Using the spin of an open shell in a 2-RDM bound: 7 electrons in 6 orbitals of the radical C=C(C)O[S] with its H6–C1–C2–O dihedral at 180°

The radical C₃H₅OS (SMILES C=C(C)O[S], with its heavy atoms numbered from the left), with its H6–C1–C2–O dihedral at 180°. Bond lengths in Å: C1–C2 1.34; C2–O 1.36. We keep 7 electrons in 6 atom-centred combinations of ROHF/6-31G orbitals of the doublet, and freeze the other 40. They are 1 = sp(C2→O), 2 = sp(O→C2), 3 = p(O), 4 = p(C1), 5 = p(C2), 6 = p(S).

H = Σ h_pq E_pq + ½ Σ (pq|rs)(E_pq E_rs − δ_qr E_ps), where E_pq = a_p†a_q + b_p†b_q, and a and b annihilate up and down electrons. Our bounds are for this finite model, defined by these rounded integrals, with h_pq = h_qp, (pq|rs) = (qp|rs) = (rs|pq) and all others zero. All energies are in millihartree.
h11 = −2849, h22 = −3815, h33 = −3348, h44 = −1778, h55 = −2484, h66 = −1860, h12 = −553, h34 = −6, h35 = −114, h36 = −75, h45 = −116, h46 = 6, h56 = 5
(11|11) = 790, (11|22) = 550, (11|33) = 428, (11|44) = 316, (11|55) = 621, (11|66) = 210, (22|22) = 1058, (22|33) = 790, (22|44) = 238, (22|55) = 401, (22|66) = 270, (33|33) = 798, (33|44) = 216, (33|55) = 339, (33|66) = 282, (44|44) = 592, (44|55) = 331, (44|66) = 133, (55|55) = 643, (55|66) = 188, (66|66) = 489
(12|12) = 16, (13|13) = 5, (14|14) = 2, (15|15) = 63, (23|23) = 79, (25|25) = 2, (26|26) = 1, (35|35) = 3, (36|36) = 2, (45|45) = 6
(11|12) = 25, (11|34) = 2, (11|35) = 4, (11|36) = −1, (11|45) = −20, (11|46) = −1, (11|56) = −1, (22|12) = 2, (22|34) = 6, (22|35) = −1, (22|36) = −8, (22|45) = −9, (22|46) = −1, (33|12) = −8, (33|34) = 6, (33|35) = −7, (33|36) = −4, (33|45) = −5, (33|46) = −1, (44|12) = −3, (44|34) = 5, (44|35) = −3, (44|45) = −10, (44|56) = −1, (55|12) = 4, (55|34) = 1, (55|35) = −4, (55|45) = −13, (55|46) = −1, (55|56) = −1, (66|12) = 2, (66|45) = −2, (66|46) = 2
(12|34) = −1, (12|35) = 5, (13|14) = −1, (13|15) = 10, (13|23) = 5, (13|25) = 2, (13|26) = −1, (14|15) = −6, (14|23) = −2, (15|23) = 18, (15|25) = 2, (15|26) = −1, (23|24) = 1, (23|25) = 4, (23|26) = −4, (34|45) = −1

How cheaply can we narrow the window on the energy E of the lowest doublet, and how much comes from its spin alone? The variational 2-RDM (two-electron reduced density matrix) lower bound, or bootstrap, is a semidefinite program. Its unknowns are the one- and two-body moments (expectation values), and it minimizes ⟨H⟩ under conditions that the true state meets. The moments that it finds, the minimizer, need not be those of any state. They can be taken real, and averaged over spin rotations and the changes of orbitals' signs that leave H unchanged. For an open shell, averaging over rotations makes the program smaller but the bound weaker. We start with the sum rules ⟨N⟩ = 7, ⟨E_pq N⟩ = 7⟨E_pq⟩ and ⟨S²⟩ = ¾, and with ⟨O†O⟩ ≥ 0 for every O that removes two electrons (the P condition), adds two (Q) or moves one (G). Our plan from the start is to take the state with Sz = S in place of the average over rotations. In the first step we compare that with some cheap conditions, and then we set a target for the gap. At each later step we try further conditions, going on to larger ones, up to a limit, if none gains much. We shortlist them by their results, and from that list keep the cheapest that meets the target, or else the cheapest that gains at least half as much as the best.

For orbital 1, say, α1 = a1†a1, β1 = b1†b1, α1′ = 1 − α1, n1 = E11, m1 = 2 − n1, q1 = n1 − 1, and S1 is its spin. A configuration lists the number of electrons in each orbital. The upper bound comes from a trial state, here the lowest doublet eigenvector, at −12711.670. Its main configurations, with their weights rounded down, are 112111 28.7%, 022111 19.6%, 112201 8.3%, 202111 5.4%, 022201 4.9%, 112021 4.7%. Numbers are computed in floating point unless they are called proved. Proved bounds are rounded outwards. Unproved energies and gains can be off by 1 in their last digit, as we round them so that they add up. Working uses the printed numbers, an expectation value given without working uses the unrounded moments, and a 0 may be a small number rounded.

Step 1. P, Q and G give −12716.326, which leaves a gap of 4.656. We show a few of the moments, rounded, in units of 10⁻⁴. We mostly pick ones that differ a lot from the trial state's, or that a test below depends on.
moment | meaning | trial state | minimizer
q2m3 | excess electrons in sp(O→C2) times holes in p(O) | 871 | 976
S1·S3 | spin correlation of sp(C2→O) and p(O) | −38 | −83
S1·S5 | spin correlation of sp(C2→O) and p(C2) | 108 | 188
S4·S6 | spin correlation of p(C1) and p(S) | 214 | 424
S5·S6 | spin correlation of p(C2) and p(S) | −175 | −335
E53 | an electron from p(O) to p(C2) | 3014 | 3127
E54q1 | an electron from p(C1) to p(C2), times excess electrons in sp(C2→O) | −2472 | −2403
Against the trial state, the minimizer changes the terms of H that move no electrons by −4.59. Among the others, it saves most on moving an electron from p(O) to p(C2) (−3.03), then an electron from p(O) to p(S) (−1.26).

To find the numbered tests, we scan thousands of simple inequalities and equations at the minimizer, and pick a few that it breaks, favouring short ones with a large estimated gain.

(1) X = α1 + α2 − α3′ takes integer values, so X(X − 1) ≥ 0.
⟨½X(X − 1)⟩ = ⟨α3′ + α1α2 − α1α3′ − α2α3′⟩ = 1088 + 4 − 335 − 763 = −6, which is impossible. The trial state gives 1.8. Mixing in 6/7.8 ≈ 77% of the trial state would repair it, so alone it can close at most that much of the gap.

Erdahl's T1 condition is ⟨O†O + OO†⟩ ≥ 0 for any sum O of products of three annihilators. The three-body terms cancel.
(2) This tests the amplitude for moving an electron from p(C1) to p(C2) with the T1 operators u = a1a2b5, v = a1a2b4 and w = b1a2a5, writing (u,v) for ⟨u†v + vu†⟩.
(u,u) = ⟨α1α2β5 + α1′α2′β5′⟩ = ⟨1 − α1 − α2 − β5 + α1α2 + α1β5 + α2β5⟩ = 10000 − 3549 − 6454 − 4897 + 4 + 1591 + 3306 = 1
(v,v) = ⟨α1α2β4 + α1′α2′β4′⟩ = ⟨1 − α1 − α2 − β4 + α1α2 + α1β4 + α2β4⟩ = 10000 − 3549 − 6454 − 5393 + 4 + 2004 + 3392 = 4
(w,w) = ⟨β1α2α5 + β1′α2′α5′⟩ = ⟨1 − β1 − α2 − α5 + β1α2 + β1α5 + α2α5⟩ = 10000 − 3549 − 6454 − 4897 + 2614 + 1591 + 3182 = 2487
(u,v) = ⟨−b5†b4 + b5†b4α1 + b5†b4α2⟩ = −4326 + 1562 + 2780 = 16
(u,w) = ⟨−a1†b5†b1a5⟩ = 125
(v,w) = ⟨−a5†b1†b4a1⟩ = 0
For O = 17u − 13v − w, (O,O) = 289(1) + 169(4) + 2487 − 442(16) − 34(125) + 26(0) = −7870, which is impossible. The trial state gives 1847.

T2 is like T1, but for products of a creator followed by two annihilators. T2′ extends T2 by letting each of its two squares add its own single annihilators, on any of the same orbitals, to O. Three sets in braces give the orbitals for each of O's three factors. Doublet or quartet limits O to that spin.
A condition's cost is its number of Lagrange multipliers: one for an equation or inequality, and r(r + 1)/2 for each spin block with r rows, which makes 2034 for P, Q and G. Its least eigenvalue is that of its matrix at the current minimizer, in the moments' units, with a row for each distinct product of operators. Its gain is the rise in the bound when we add it and solve again.
Instead of averaging over rotations, we can take the member |ψ⟩ of the multiplet with Sz = S. Its up and down moments are then separate unknowns, the sum rules say that N↑ − 4, N↓ − 3 and S₊ = Σ a_p†b_p annihilate it, and each block has one change in Sz instead of one spin.
To search for good orbitals for a type of condition, we estimate the gains of many choices, solve with up to three of the most promising, and list the best. Other candidates may just take the orbitals of a numbered test. In all we solve with 12 conditions, and list 8.
condition | cost | least eigenvalue | gain
(1) alone | 1 | – | 0.127
T1 on {1}{2}{4,5} | 13 | −24 | 0.266
(1) for every choice of orbitals | 20 | – | 0.127
T2 on {1,2,3,4,5}†{2}{1,5} | 265 | −24 | 0.541
T1 on {1,2}{2,4}{1,3,4,5} | 281 | −30 | 0.920
T2′ on {1,2,4,5}†{1,2}{1,2,5} | 898 | −29 | 0.834
doublet T2 on {1,2,5}†{1,2}{1,3,4,5} | 1035 | −27 | 0.882
P, Q and G for Sz = S | 5772 | – | 2.086
Taking Sz = S gains most in this table, but we put a low cap on the others' cost. Adding all of T1 instead would gain 2.942 at a cost of 2695. As planned, we take Sz = S from now on, and the gap falls to 2.570. We set a target of 0.2.

Step 2.
moment | meaning | trial state | minimizer
α3 − β3 | spin density of p(O) | 1135 | 1169
α6 − β6 | spin density of p(S) | 8516 | 8466
S1·S2 | spin correlation of sp(C2→O) and sp(O→C2) | −3899 | −3916
S2·S4 | spin correlation of sp(O→C2) and p(C1) | 100 | 189
E23² | a pair from p(O) to sp(O→C2) | −74 | −144

The negative eigenvalues of the whole T1 matrix, over spin orbitals, add up to −624 in those units, with most weight on products of the orbitals 145 (8%), 245 (7%), 125 (7%) and 124 (6%). Those of T2 add up to −3072, led by 1†12 (3%), 2†12 (2%), 2†45 (2%) and 5†45 (2%).

(3) This tests the spins and occupations of sp(C2→O), sp(O→C2) and p(C1) with the T2 operators u = a1†b1b2, v = a3†b2b3 and w = a4†b2b4.
(u,u) = ⟨α1′β1β2 + α1β1′β2′⟩ = ⟨α1 − α1β1 − α1β2 + β1β2⟩ = 3520 − 941 − 2579 + 1 = 1
(v,v) = ⟨β2α3′β3 + β2′α3β3′⟩ = ⟨β3′ + β2α3′ − β2β3′ − α3′β3′⟩ = 1624 + 343 − 1127 − 35 = 805
(w,w) = ⟨β2α4′β4 + β2′α4β4′⟩ = ⟨α4 − β2α4 + β2β4 − α4β4⟩ = 5731 − 3586 + 3269 − 1955 = 3459
(u,v) = ⟨a1†b3†b1a3⟩ = 38
(u,w) = ⟨a1†b4†b1a4⟩ = 126
(v,w) = ⟨−a3†b4†b3a4⟩ = −120
For O = 20u − v − w, (O,O) = 400(1) + 805 + 3459 − 40(38) − 40(126) + 2(−120) = −2136, which is impossible. The trial state gives 1825. So alone it can close at most 2136/3961 ≈ 54% of the gap.

(4) X = α1 + α2 − β6 takes integer values, so X(X − 1) ≥ 0.
⟨½X(X − 1)⟩ = ⟨β6 + α1α2 − α1β6 − α2β6⟩ = 1515 + 10 − 456 − 1077 = −8, which is impossible. The trial state gives 3.5.

Braces limit O to some orbitals. We can ask that a few orbitals have a positive reduced density matrix, with only the electron numbers and spins that the other orbitals can complete. Its higher moments are new unknowns, shared with any other condition on those orbitals. Spin-resolved P, Q and G count only the part of O|ψ⟩ whose spin equals its Sz = M ≥ 0. With O′ = [S₊, O] and O″ = [S₊, O′], its squared norm is ⟨O†O⟩ − ⟨O′†O′⟩/(2M + 2) + ⟨O″†O″⟩/(2(2M + 2)(2M + 3)). The quadrupole sum rules say that all two-body operators of spin 2 have zero expectation in a doublet.
We solve with 14 conditions, and list 12.
condition | cost | least eigenvalue | gain
(3) alone | 1 | – | 0.083
(4) for every choice of orbitals | 60 | – | 0.016
T2 on {1,2} | 116 | −1.0 | 0.003
quadrupole sum rules | 120 | – | 0.148
T2 on {3,5,6}†{2}{1,2} | 168 | −12 | 0.223
density matrix of {1,2,6} | 218 | – | 0.097
density matrices of {1,2,3} and {1,2,5} | 436 | – | 0.783
T1 on {3,4,5,6} | 620 | −37 | 0.608
T1 on {2,4}{4,5}{1,4,6} | 706 | −23 | 0.487
spin-resolved P | 786 | −1.0 | 0.008
spin-resolved Q | 786 | −1.8 | 0.022
spin-resolved G | 3294 | −5.5 | 0.204
We keep the density matrices of {1,2,3} and {1,2,5}, and the gap falls to 1.787.

Step 3.
moment | meaning | trial state | minimizer
α3 − β3 | spin density of p(O) | 1135 | 1165
α6 − β6 | spin density of p(S) | 8516 | 8473
S1·S3 | spin correlation of sp(C2→O) and p(O) | −38 | −69
E53 | an electron from p(O) to p(C2) | 3014 | 3047
E14E51 | electrons from p(C1) to sp(C2→O) and from sp(C2→O) to p(C2) | −3129 | −3101

The negative eigenvalues of T1 add up to −525, led by 145 (8%), 245 (6%), 124 (5%) and 125 (4%). Those of T2 add up to −2534, led by 5†46 (2%), 4†35 (2%), 1†12 (2%) and 3†45 (2%).

(5) This tests the amplitude for moving an electron from p(C1) to p(C2) with the T2 operators u = a4†b1b2, v = a5†b1b2 and w = a1†b2b5.
(u,u) = ⟨β1β2α4′ + β1′β2′α4⟩ = ⟨α4 + β1β2 − β1α4 − β2α4⟩ = 5726 + 5 − 2115 − 3613 = 3
(v,v) = ⟨β1β2α5′ + β1′β2′α5⟩ = ⟨α5 + β1β2 − β1α5 − β2α5⟩ = 4742 + 5 − 1590 − 3153 = 4
(w,w) = ⟨α1′β2β5 + α1β2′β5′⟩ = ⟨α1 − α1β2 − α1β5 + β2β5⟩ = 3510 − 2567 − 1648 + 3279 = 2574
(u,v) = ⟨a5†a4 − a5†a4β1 − a5†a4β2⟩ = 4369 − 1595 − 2785 = −11
(u,w) = ⟨a4†b5†b1a1⟩ = −50
(v,w) = ⟨a5†b5†b1a1⟩ = −62
For O = 19u + 19v + w, (O,O) = 361(3) + 361(4) + 2574 + 722(−11) + 38(−50) + 38(−62) = −7097, which is impossible. The trial state gives 2346. So alone it can close at most 7097/9443 ≈ 75% of the gap.

We solve with 14 conditions, and list 10.
condition | cost | least eigenvalue | gain
(5) alone | 1 | – | 0.033
T2 on {1,2} | 116 | 4.6 | 0.000
quadrupole sum rules | 120 | – | 0.144
T1 on {4,5}{4,5}{3,5,6} | 162 | −26 | 0.391
density matrices of {3,4,5} and {4,5,6} | 436 | – | 0.519
T2 on {3,4,5,6}†{1,2}{1,2} | 440 | −16 | 0.267
T1 on {3,4,5,6} | 620 | −35 | 0.611
spin-resolved P | 786 | −1.6 | 0.004
spin-resolved Q | 786 | −2.0 | 0.012
spin-resolved G | 3294 | −5.7 | 0.209
We keep T1 on {4,5}{4,5}{3,5,6}, and the gap falls to 1.396.

Step 4.
moment | meaning | trial state | minimizer
α2 − β2 | spin density of sp(O→C2) | 61 | 90
α6 − β6 | spin density of p(S) | 8516 | 8475
S1·S3 | spin correlation of sp(C2→O) and p(O) | −38 | −68
S2·S3 | spin correlation of sp(O→C2) and p(O) | 36 | 62
E53 | an electron from p(O) to p(C2) | 3014 | 3037
Against the trial state, the minimizer changes the terms of H that move no electrons by −1.88. Among the others, it saves most on moving an electron from p(O) to p(C2) (−0.72), then a pair from sp(C2→O) to p(C2) (−0.44), then a pair from p(O) to sp(O→C2) (−0.29).

The negative eigenvalues of T1 add up to −402, led by 145 (10%), 245 (7%), 125 (6%) and 124 (6%). Those of T2 add up to −1969, led by 1†12 (3%), 2†12 (3%), 2†45 (2%) and 5†12 (2%).

(6) In a doublet, the spins of p(O) and p(S) are correlated equally along every axis, since S3·S6 − 3 S3z S6z has spin 2, which can't couple ½ to ½.
⟨S3·S6 − 3 S3z S6z⟩ = ⟨½ α3′α6 − ½ β3′α6 − ½ α3′β6 − a3†b6†b3a6 + ½ β3′β6⟩ = ½(458) − ½(1605) − ½(67) − 39 + ½(1286) = −3, which is impossible.

We solve with 23 conditions, and list 12. From a long list like this one we also drop some at random, but never the best of all.
condition | cost | least eigenvalue | gain
T2 on {1,2} | 116 | 4.3 | 0.000
quadrupole sum rules | 120 | – | 0.123
T2 on {3,4,5,6}†{1,2}{1,2} | 440 | −16 | 0.203
T1 on {3,4,5,6} | 620 | −9.5 | 0.220
T1 on {1,2,4,5} | 620 | −8.2 | 0.085
density matrices of {1,4,5}, {2,4,5} and {3,4,5} | 654 | – | 0.305
spin-resolved Q | 786 | −1.0 | 0.011
spin-resolved P | 786 | −1.8 | 0.002
density matrices of {1,2,4}, {1,4,5}, {2,4,5} and {3,4,5} | 872 | – | 0.373
T1 on {1,2,3,4,5} | 2660 | −21 | 0.581
spin-resolved G | 3294 | −5.7 | 0.146
T1 on {1,5}{1,2,3,6}{1,2,3,4,6} | 3812 | −21 | 0.489
We keep the density matrices of {1,4,5}, {2,4,5} and {3,4,5}, and the gap falls to 1.091.

Step 5.
moment | meaning | trial state | minimizer
α4 − β4 | spin density of p(C1) | 686 | 760
α6 − β6 | spin density of p(S) | 8516 | 8473
S1·S3 | spin correlation of sp(C2→O) and p(O) | −38 | −65
S2·S3 | spin correlation of sp(O→C2) and p(O) | 36 | 59
E53 | an electron from p(O) to p(C2) | 3014 | 3040

The negative eigenvalues of T1 add up to −298, led by 145 (9%), 236 (6%), 125 (6%) and 245 (6%). Those of T2 add up to −1411, led by 1†12 (3%), 2†12 (3%), 2†45 (3%) and 5†12 (2%).

(7) In a doublet, the spins of p(C1) and p(C2) are correlated equally along every axis, since S4·S5 − 3 S4z S5z has spin 2, which can't couple ½ to ½.
⟨S4·S5 − 3 S4z S5z⟩ = ⟨−½ α4α5 + ½ β4α5 + ½ α4β5 − a4†b5†b4a5 − ½ β4β5⟩ = −½(481) + ½(3214) + ½(3771) − 3097 − ½(321) = −5.5, which is impossible.

We solve with 9 conditions, and list 7.
condition | cost | least eigenvalue | gain
quadrupole sum rules | 120 | – | 0.076
spin-resolved P | 786 | −0.50 | 0.001
spin-resolved Q | 786 | −1.9 | 0.011
T1 on {1,2,4}{1,2,4}{3,5,6} | 1422 | −13 | 0.178
T1 on {1,2,3,4,5} | 2660 | −18 | 0.375
spin-resolved G | 3294 | −7.5 | 0.104
T2 on {1,2,3,4,5,6}†{1,2}{1,2,4} | 4764 | −15 | 0.153
We keep T1 on {1,2,3,4,5}, and the gap falls to 0.716.

Step 6.
moment | meaning | trial state | minimizer
α4 − β4 | spin density of p(C1) | 686 | 733
α6 − β6 | spin density of p(S) | 8516 | 8489
S1·S3 | spin correlation of sp(C2→O) and p(O) | −38 | −52
S2·S3 | spin correlation of sp(O→C2) and p(O) | 36 | 49
E53 | an electron from p(O) to p(C2) | 3014 | 3033

The negative eigenvalues of T1 add up to −168, led by 236 (7%), 145 (7%), 134 (5%) and 256 (5%). Those of T2 add up to −758, led by 1†12 (3%), 2†12 (3%), 1†36 (2%) and 1†26 (2%).

We solve with 13 conditions, and list 10.
condition | cost | least eigenvalue | gain
quadrupole sum rules | 120 | – | 0.040
spin-resolved P | 786 | −0.28 | 0.001
spin-resolved Q | 786 | −0.79 | 0.009
density matrices of {1,2,4}, {1,2,6}, {1,3,4} and {3,5,6} | 872 | – | 0.032
T1 on {2,3}{1,3,5}{1,2,3,6} | 1422 | −5.4 | 0.048
T1 on {1,2,4}{1,2,4}{3,5,6} | 1422 | −7.4 | 0.057
T2 on {1,2,3} | 1422 | 1.2 | 0.000
spin-resolved G | 3294 | −3.2 | 0.062
T2 on {1,2,3,4,5,6}†{1,2,3}{1,2,3} | 5598 | −12 | 0.078
all of T1 | 8610 | −11 | 0.359
We keep all of T1, and the gap falls to 0.357.

We stop here, at our limit of six steps.

The bound falls short of the target. All three spin-resolved conditions and the quadrupole sum rules, in place of our additions, would leave 2.170. Leaving out each addition in turn would lose 0.068, 0.000, 0.020, 0.000 and 0.359. For comparison, P, Q and G for Sz = S would leave 0.439 with all of T1 at a cost of 8610, or 0.032 with all of T2′ at a cost of 109632.

For the conditions that we kept, the Lagrange multipliers write H as a constant plus terms with nonnegative expectation values (a sum-of-squares certificate, too long to print). Rounding them and the trial state, checking in exact arithmetic and rounding the result outwards proves −12712.028 ≤ E ≤ −12711.670.
Evaluating the certificate in the trial state shows where the remaining gap is, rounded so as to add up: 0.022 in Q, 0.167 in G, 0.014 in the density matrices of {1,2,3} and {1,2,5}, 0.016 in the density matrices of {1,4,5}, {2,4,5} and {3,4,5} and 0.138 in all of T1. The other conditions have under 0.001 each.